Overlapping pair projectors on a graph of six sites and six bonds

Each site has d states, and Pᵢⱼ projects two sites on the pair state (i,j) = Σₖ|kk⟩/√d. Enclose the lowest eigenvalue E₀ of
  (a) H = −2P₁₂ − 2P₂₃ − P₃₄ − 4P₃₅ − 4P₄₅ − P₅₆, with d = 5
  (b) H = −4P₁₂ − 4P₂₃ − 4P₃₄ − 4P₃₅ − 4P₄₅ − P₅₆, with d = 3
  (c) H = −2P₁₂ − 3P₂₃ − P₃₄ − 3P₃₅ − 2P₄₅ − 3P₅₆, with d = 5

Bounds, including intermediate ones, are rounded outwards (lower ones down, upper ones up). Percentages come from the rounded numbers as printed.

(a) Giving each term its own lowest eigenvalue, E₀ ≥ −14. Two projectors that share a site obey PP′P = P/d², so their ranges overlap by 1/d. Divide each bond's coupling into weights w for its two ends. Around one site, Σ wP is then at most the top eigenvalue of the Gram matrix with diagonal w and other entries √(ww′)/d. That matrix is diagonal plus rank one, so a number λ, no less than any w, is at least that eigenvalue if Σ w/(dλ − (d − 1)w) ≤ 1. Split −H into the left sides of
  2P₁₂ + (3/2)P₂₃ ≤ 2.18, as 2/2.9 + 1.5/4.9 ≤ 0.9958
  (1/2)P₂₃ + (1/2)P₃₄ + (1/2)P₃₅ ≤ 0.7, as 0.5/1.5 + 0.5/1.5 + 0.5/1.5 = 1
  (1/2)P₃₄ + (1/2)P₄₅ ≤ 0.6, as 0.5/1 + 0.5/1 = 1
  (7/2)P₃₅ + (7/2)P₄₅ + P₅₆ ≤ 4.29, as 3.5/7.45 + 3.5/7.45 + 1/17.45 ≤ 0.9970
So E₀ ≥ −7.77.

For an upper bound, take 2a + 2b + c with a = (1,2)(3,5)(4,6), b = (1,2)(3,6)(4,5), c = (1,6)(2,3)(4,5). Two such products, drawn together, form loops, and overlap by d^(loops − pairs). Pᵢⱼ multiplies that by 1 if i and j are an odd number of steps apart on a loop, by 1/d if an even number, and by 1/d² if on different loops. So
  ⟨a|H|a⟩ = −(6 + 8/25) = −158/25
  ⟨a|b⟩ = 1/5, ⟨a|H|b⟩ = −(1/5)(10 + 2/5 + 2/25) = −262/125
  ⟨a|c⟩ = 1/25, ⟨a|H|c⟩ = −(1/25)(12 + 2/5) = −62/125
  ⟨b|H|b⟩ = −(6 + 8/25) = −158/25
  ⟨b|c⟩ = 1/5, ⟨b|H|c⟩ = −(1/5)(8 + 6/25) = −206/125
  ⟨c|H|c⟩ = −(6 + 8/25) = −158/25
and ⟨H⟩ = [4·(−158/25) + 8·(−262/125) + 4·(−62/125) + 4·(−158/25) + 4·(−206/125) − 158/25]/[4 + 8·(1/5) + 4·(1/25) + 4 + 4·(1/5) + 1] ≤ −7.1128.

Hence −7.77 ≤ E₀ ≤ −7.1128, a gap of 10% of the trial energy's depth below the spectrum's mean (at −14/25).

(b) Term by term, E₀ ≥ −21. Split −H into the left sides of
  4P₁₂ + (5/2)P₂₃ ≤ 4.55, as 4/5.65 + 2.5/8.65 ≤ 0.9970
  (3/2)P₂₃ + 2P₃₄ + 2P₃₅ ≤ 3.09, as 1.5/6.27 + 2/5.27 + 2/5.27 ≤ 0.9983
  2P₃₄ + 2P₄₅ ≤ 8/3, as 2/4 + 2/4 = 1
  2P₃₅ + 2P₄₅ + P₅₆ ≤ 2.91, as 2/4.73 + 2/4.73 + 1/6.73 ≤ 0.9943
So E₀ ≥ −793/60 ≥ −13.2167.

For an upper bound, take 2a + b + c with a = (1,2)(3,4)(5,6), b = (1,2)(3,5)(4,6), c = (1,2)(3,6)(4,5). So
  ⟨a|H|a⟩ = −(9 + 12/9) = −31/3
  ⟨a|b⟩ = 1/3, ⟨a|H|b⟩ = −(1/3)(13 + 4/3 + 4/9) = −133/27
  ⟨a|c⟩ = 1/3, ⟨a|H|c⟩ = −(1/3)(13 + 4/3 + 4/9) = −133/27
  ⟨b|H|b⟩ = −(8 + 13/9) = −85/9
  ⟨b|c⟩ = 1/3, ⟨b|H|c⟩ = −(1/3)(12 + 5/3 + 4/9) = −127/27
  ⟨c|H|c⟩ = −(8 + 13/9) = −85/9
and ⟨H⟩ = [4·(−31/3) + 4·(−133/27) + 4·(−133/27) − 85/9 + 2·(−127/27) − 85/9]/[4 + 4·(1/3) + 4·(1/3) + 1 + 2·(1/3) + 1] = −736/63 ≤ −11.6825.

Hence −13.2167 ≤ E₀ ≤ −11.6825, a gap of 16% of the trial energy's depth below the spectrum's mean (at −7/3). Numerically (uncertified) E₀ ≈ −12.0952, so the lower bound has 73% of the slack.

(c) Term by term, E₀ ≥ −14. Split −H into the left sides of
  2P₁₂ + 2P₂₃ ≤ 2.4, as 2/4 + 2/4 = 1
  P₂₃ + P₃₄ + P₃₅ ≤ 1.4, as 1/3 + 1/3 + 1/3 = 1
  2P₃₅ + 2P₄₅ + 3P₅₆ ≤ 3.46, as 2/9.3 + 2/9.3 + 3/5.3 ≤ 0.9962
So E₀ ≥ −7.26.

For an upper bound, take 2a + 2b + c with a = (1,2)(3,4)(5,6), b = (1,4)(2,3)(5,6), c = (1,2)(3,5)(4,6). So
  ⟨a|H|a⟩ = −(6 + 8/25) = −158/25
  ⟨a|b⟩ = 1/5, ⟨a|H|b⟩ = −(1/5)(9 + 5/25) = −46/25
  ⟨a|c⟩ = 1/5, ⟨a|H|c⟩ = −(1/5)(9 + 2/5 + 3/25) = −238/125
  ⟨b|H|b⟩ = −(6 + 8/25) = −158/25
  ⟨b|c⟩ = 1/25, ⟨b|H|c⟩ = −(1/25)(12 + 2/5) = −62/125
  ⟨c|H|c⟩ = −(5 + 9/25) = −134/25
and ⟨H⟩ = [4·(−158/25) + 8·(−46/25) + 4·(−238/125) + 4·(−158/25) + 4·(−62/125) − 134/25]/[4 + 8·(1/5) + 4·(1/5) + 4 + 4·(1/25) + 1] = −118/17 ≤ −6.9411.

Hence −7.26 ≤ E₀ ≤ −6.9411, a gap of 5.0% of the trial energy's depth below the spectrum's mean (at −14/25).